Delsarte–Yudin and Cohn–Woo three-point bounds for 22 axes on ℝP¹¹ with the long-range repulsion −r

N = 22 undirected axes in ℝ¹² act as classical particles. Two at an angle θ have the distance r = sin θ. The energy E sums −r over all 231 pairs, and E₀ is its minimum.

Bounds are rounded outwards (lower ones down, upper ones up). The percentages that pairs and triples leave or close come from the printed bounds.

With t = cos²θ, a pair has f(t) = −(1 − t)^(1/2). The zonal polynomials of ℝP¹¹ are P₁ = (12t − 1)/11, P₂ = (224t² − 84t + 3)/143, P₃ = (384t³ − 288t² + 48t − 1)/143, P₄ = (12672t⁴ − 14784t³ + 5040t² − 504t + 7)/2431, … By the addition theorem, each structure factor S_k = 1 + (1/11) Σ_pairs P_k(t) is a sum of squares. For h = Σ c_k P_k,
E = 242 c₀ − 11 h(1) + Σ_pairs (f − h) + 11 Σ_(k≥1) c_k S_k,
so E₀ ≥ 242 c₀ − 11 h(1) if h ≤ f and c₁, c₂, … ≥ 0.

Where should h touch f? The uniform moments are ⟨t^j⟩ = 1/12, 1/56, … If S₁ to S_m vanished, a particle's 21 partners would have Σ t^j = 22⟨t^j⟩ − 1 = 5/6, −17/28, … up to j = m. Rule m, the Gauss or Radau quadrature for these sums, puts w partners at each root t of a polynomial. As f's derivatives are nonnegative, its Hermite interpolant there is an h ≤ f. Each has c_k ≥ 0, and proves E₀ ≥ 11 Σ w f. The last column is the rule's own 1 + Σ w P_(m+1)(t), which no real configuration can make negative. All entries are calculated from the unrounded t and w.
m | polynomial | t (w) | f(t) | lower bound | S_(m+1)
1 | 126t − 5 | 0.040 (21) | −0.9800 | −226.37028 | 1.0
At m = 2, the rule has a root outside (0, 1). Rule 1 has S₃ = 1.1, S₄ = 0.95, S₅ = 1.0, S₆ = 0.98, S₇ = 1.0, and nothing negative up to k = 12, so by duality those degrees add nothing.

The tangent at t = 0.04 is, to 7 decimals,
h = −0.9797959 + 0.5103104(t − 0.04)
= −1.0002083 + 0.5103104t
= −0.9576824 + 0.4677845 P₁.
Here f − h = (t − 0.04)² f⁽²⁾(ξ)/2 ≥ 0, h(1) = −0.4898979 and E₀ ≥ −226.3703.

Rule 1 needs equiangular axes with Σ_z (x·z)(z·y) = (11/6) x·y. Among the 20 triangles on a pair, positive minus negative products of cosines would number (−1/6)/√t = −0.8367, so 9.5817 would be positive, which isn't an integer. About one particle, each of its partners would see others at azimuthal cosines 0.166 (×9.582), −0.249 (×10.418), so (from the unrounded values) their structure factors on S¹⁰ would start 0, 0, 1.15, 0.99, 1, 1.09.

For three distinct particles x, y, z let u = x·y, v = x·z, p = y·z − uv and q = (1 − u²)(1 − v²). The zonal polynomials of the azimuths about x become Q₀ = 1, Q₁ = p, Q₂ = (11p² − q)/10, Q₃ = (13p³ − 3pq)/10, Q₄ = (65p⁴ − 26p²q + q²)/40, Q₅ = (17p⁵ − 10p³q + pq²)/8, … Averaged over triples, for i, j of the parity of k, M_k[i, j] = 20⟨u^i v^j Q_k⟩ + ⟨u^(i+j) (1 − u²)^k⟩ is positive semidefinite, by the same addition theorem, and the Gram determinant requires q ≥ p². A semidefinite program adds this up to total degree D, and interval arithmetic verifies its bound (D = 20 lost precision and is left out).
D | moments | nearest shells t (w) with w > 0.06, uncertified | lower bound | seconds
8 | 14 | 0.04 (21) | no gain | 0.2
12 | 33 | 0.04 (21) | no gain | 0.4
16 | 63 | 0.04 (21) | no gain | 1.9

The best of 1000 numerical descents has, numerically, 11 kinds of site, with t from 0.0003 to 0.062. Its verified energy gives −226.37028 ≤ E₀ ≤ −226.36556. Random positions average −220.749, so the correlation energy (the amount that the upper bound saves) is 5.617. Pairs alone leave 0.084% of the correlation energy. Triples close 0% of that at D = 8, 0% at D = 12 and 0% at D = 16, leaving 0.084%.